Bazley's bounds for a two-electron quantum dot, with truncated Coulomb repulsion

Two electrons in ℝ² have H = ½(p₁² + p₂² + r₁² + r₂²) + V in oscillator units, with V = 10/(1 + r) at distance r. E is the second level with relative angular momentum 2 (a singlet) and an unexcited centre of mass.

Bounds are rounded outwards (lower ones down, upper ones up). Gaps and other percentages come from the printed numbers.

Write the state as f(r) times the free r² exp(−r²/4). On f, H = 4 + K + V, and means ⟨…⟩ have the weight r⁵ exp(−r²/2). Here Krᵏ = k rᵏ − k(k + 4) rᵏ⁻², so Kr² = −12 + 2r² and Kr⁴ = −32r² + 4r⁴. ⟨Krᵏ⟩ = 0 and ⟨r⟩ = μ = (15/8)√(π/2) ≈ 2.349964 give ⟨r²⟩ = 6, ⟨r³⟩ = 7μ, ⟨r⁴⟩ = 48, ⟨r⁵⟩ = 63μ, ⟨r⁶⟩ = 480, ⟨r⁷⟩ = 693μ, ⟨r⁸⟩ = 5760 and ⟨r⁹⟩ = 9009μ.

K has eigenfunctions f₀ = 1, f₁ = 1 − (1/6)r² and f₂ = 1 − (1/3)r² + (1/48)r⁴, at 0, 2 and 4, and ⟨f₁²⟩ = ⟨1 − (1/3)r² + (1/36)r⁴⟩ = 1 − 2 + 4/3 = 1/3 and ⟨f₂²⟩ = ⟨1 − (2/3)r² + (11/72)r⁴ − (1/72)r⁶ + (1/2304)r⁸⟩ = 1 − 4 + 22/3 − 20/3 + 5/2 = 1/6. If P projects on the first n, Schwarz's inequality gives Bazley's V ≥ P(PV⁻¹P)⁻¹P. K plus this smaller operator is an n × n matrix with all other levels untouched, so its levels are lower bounds. V⁻¹ = (1 + r)/10 needs
⟨f₀|1 + r|f₀⟩ = ⟨1 + r⟩ = 1 + μ
⟨f₀|1 + r|f₁⟩ = ⟨1 + r − (1/6)r² − (1/6)r³⟩ = 1 + μ − 1 − (7/6)μ = −(1/6)μ
⟨f₁|1 + r|f₁⟩ = ⟨1 + r − (1/3)r² − (1/3)r³ + (1/36)r⁴ + (1/36)r⁵⟩ = 1/3 + (5/12)μ
⟨f₀|1 + r|f₂⟩ = ⟨1 + r − (1/3)r² − (1/3)r³ + (1/48)r⁴ + (1/48)r⁵⟩ = −(1/48)μ
⟨f₁|1 + r|f₂⟩ = ⟨1 + r − (1/2)r² − (1/2)r³ + (11/144)r⁴ + (11/144)r⁵ − (1/288)r⁶ − (1/288)r⁷⟩ = −(3/32)μ
⟨f₂|1 + r|f₂⟩ = ⟨1 + r − (2/3)r² − (2/3)r³ + (11/72)r⁴ + (11/72)r⁵ − (1/72)r⁶ − (1/72)r⁷ + (1/2304)r⁸ + (1/2304)r⁹⟩ = 1/6 + (187/768)μ.
Normalized, V⁻¹ ≈ [[0.3350, −0.06784, −0.01199], [−0.06784, 0.3937, −0.09347], [−0.01199, −0.09347, 0.4433]], which is inverted before rounding.
For n = 2, inverting and adding K gives [[3.0930, 0.5329], [0.5329, 4.6315]], with second eigenvalue 3.86225 + √(0.76925² + 0.5329²) ≈ 4.798. Merging all its eigenvalues, 2.926 and 4.798, with the untouched 4, 6, … leaves E − 4 ≥ 4.000.
For n = 3, inverting and adding K gives [[3.1111, 0.5853, 0.2076], [0.5853, 4.7836, 0.6027], [0.2076, 0.6027, 6.3884]], with second eigenvalue 4.724 < 6, so E − 4 ≥ 4.724.

Rayleigh–Ritz in the same functions gives upper bounds. Here are the bounds on E − 4, with gaps relative to V's shift of this level, about 2.73.
n | lower | upper | gap
2 | 4.000 | 5.027 | 38%
3 | 4.7241 | 4.7268 | 0.099%
4 | 4.7243 | 4.7259 | 0.059%
8 | 4.72507 | 4.72525 | 0.0066%
16 | 4.725192 | 4.725209 | 0.00062%
32 | 4.7252051 | 4.7252065 | 5.1×10⁻⁵%
The last step divides the gap by 0.00062/(5.1×10⁻⁵) ≈ 12, and 88% of the rest is the lower bound's, measured from the middle of the final enclosure. Inner projections and Rayleigh–Ritz on 12 powers of r, odd ones included (80 ms), give 4.7252063293 ≤ E − 4 ≤ 4.7252063319. Altogether 8.7252063293 ≤ E ≤ 8.7252063319.